18 particles with the Coulomb repulsion 1/r in a periodic 2D cell

18 identical classical particles lie in a periodic cell of area 18, which is a 1 : √2 rectangle. They and their images interact by v(r) = 1/r, in a uniform neutralizing background. Enclose e₀, the least value of the energy per particle e.

Bounds, including those on the frustration, are rounded outwards (lower ones down, upper ones up) after allowing for numerical error, which can move even a round value. Gaps come from the printed bounds.

The edges are 3.568, 5.045, and the wave exp(2πik·x) with indices (n₁ n₂) has k² = q/25.456, where q = 2n₁² + n₂². Take Ewald's split v = s + w with s = erfc(√π r)/r, and let a hat denote the Fourier transform. Then e = b + ½ Σ s(r) + ½ Σ m ŵ(k). The first sum is over a particle's partners and images, averaged over particles, and the second over k ≠ 0, with m = |Σ exp(2πik·x)|²/324. The constant is b = [−ŝ(0) − w(0)]/2 = −2. Both sums are nonnegative, so e₀ ≥ −2.0001.

A Bravais lattice fits if its reciprocal basis has integer indices with determinant ±18. The best found are:
basis | q | first three r (partners) | ½ Σ s | ½ Σ m ŵ | e, at most
(1 5) (3 −3) | 27, 27 | 1.03 (4), 1.189 (2), 1.682 (2) | 0.02153 | 0.02153 | −1.9569
(2 4) (2 −5) | 24, 33 | 0.971 (2), 1.139 (4), 1.784 (4) | 0.0230 | 0.0230 | −1.9540
(2 −4) (3 3) | 24, 27 | 0.971 (2), 1.03 (2), 1.415 (4) | 0.0255 | 0.0255 | −1.9490
(3 2) (3 −4) | 22, 34 | 0.93 (2), 1.156 (2), 1.189 (2) | 0.0270 | 0.0270 | −1.9460
None of 304 numerical descents beats the first.

Following Delsarte and Yudin, move a function g(x) = Σ g_k cos(2πk·x)/18 from the first sum to the second. Both stay nonnegative if g lies below s summed over images and g_k ≥ −ŵ(k), and the bound rises by [g₀ − g(0)]/2. Linear programs find g, and Taylor bounds on boxes prove the inequality. Gaps are relative to the 0.0431 between b and the upper bound. Unused waves have g_k = 0, so their ½ Σ m ŵ is dropped, which is listed for the best trial on the same scale. The relaxed (dual) optimum can give an unused wave an impossible m ≤ −0.002, and the first with k² < 5.5 is named.
q up to | waves | lower bound | gap | dropped | violated | seconds
8 | 16 | −1.9967 | 92% | 50% | m(0 3) = −0.75 | 0.1
17 | 36 | −1.9830 | 61% | 50% | m(1 4) = −0.28 | 0.2
27 | 64 | −1.9697 | 30% | 5.6% | m(4 3) = −0.30 | 0.3
57 | 132 | −1.9592 | 5.3% | under 0.1% | m(5 3) = −0.34 | 0.5
83 | 190 | −1.9585 | 3.7% | under 0.1% | m(6 4) = −0.11 | 1.1
128 | 278 | −1.9584 | 3.5% | under 0.1% | m(2 11) = −0.15 | 1.2
So −1.9584 ≤ e₀ ≤ −1.9569.

Some waves of the best certificate, with m averaged over those related by symmetry (uncertified; 0 means zero within the solvers' tolerance):
indices | number | q | k | ŵ | ŵ + g_k | m, relaxed | m, trial
(0 1) | 2 | 1 | 0.198 | 3.12 | 3.15 | 0 | 0
(1 0) | 2 | 2 | 0.280 | 1.72 | 1.73 | 0 | 0
(1 1) | 4 | 3 | 0.343 | 1.13 | 1.14 | 0 | 0
(0 4) | 2 | 16 | 0.793 | 0.0591 | 0.0376 | 0 | 0
(2 3) | 4 | 17 | 0.817 | 0.0496 | 0.0231 | 0 | 0
(1 4) | 4 | 18 | 0.841 | 0.0417 | 0.0190 | 0 | 0
(3 0) | 2 | 18 | 0.841 | 0.0417 | 0.0139 | 0 | 0
(3 1) | 4 | 19 | 0.864 | 0.0351 | 0.0102 | 0 | 0
(3 2) | 4 | 22 | 0.930 | 0.0213 | 0.0033 | 0 | 0
(2 4) | 4 | 24 | 0.971 | 0.0154 | 0 | 0.085 | 0
(0 5) | 2 | 25 | 0.991 | 0.0131 | 0.00055 | 0 | 0
(1 5) | 4 | 27 | 1.030 | 0.00955 | 0 | 0.26 | 0.50
(3 3) | 4 | 27 | 1.030 | 0.00955 | 0 | 0.42 | 0.50
(4 0) | 2 | 32 | 1.121 | 0.00441 | 0 | 0.24 | 0
(2 5) | 4 | 33 | 1.139 | 0.00379 | 0 | 0.16 | 0
(4 1) | 4 | 33 | 1.139 | 0.00379 | 0 | 0.18 | 0
(3 4) | 4 | 34 | 1.156 | 0.00326 | 0 | 0.11 | 0
(0 6) | 2 | 36 | 1.189 | 0.00242 | 0 | 0.30 | 0
(4 2) | 4 | 36 | 1.189 | 0.00242 | 0 | 0.073 | 0.50
(1 6) | 4 | 38 | 1.222 | 0.00180 | 0.0015 | 0 | 0
(2 8) | 4 | 72 | 1.682 | 1.48×10⁻⁵ | 7.3×10⁻⁵ | 0 | 0.50
Over all waves, and from unrounded values, the trial's ½ Σ (ŵ + g_k) m is 5% of the gap, with 5% from (2 8), and its pairs' s − g is the rest.

The infinite triangular crystal has e = −1.96052. This cell provably frustrates it, by between 0.0021 and 0.0037 per particle.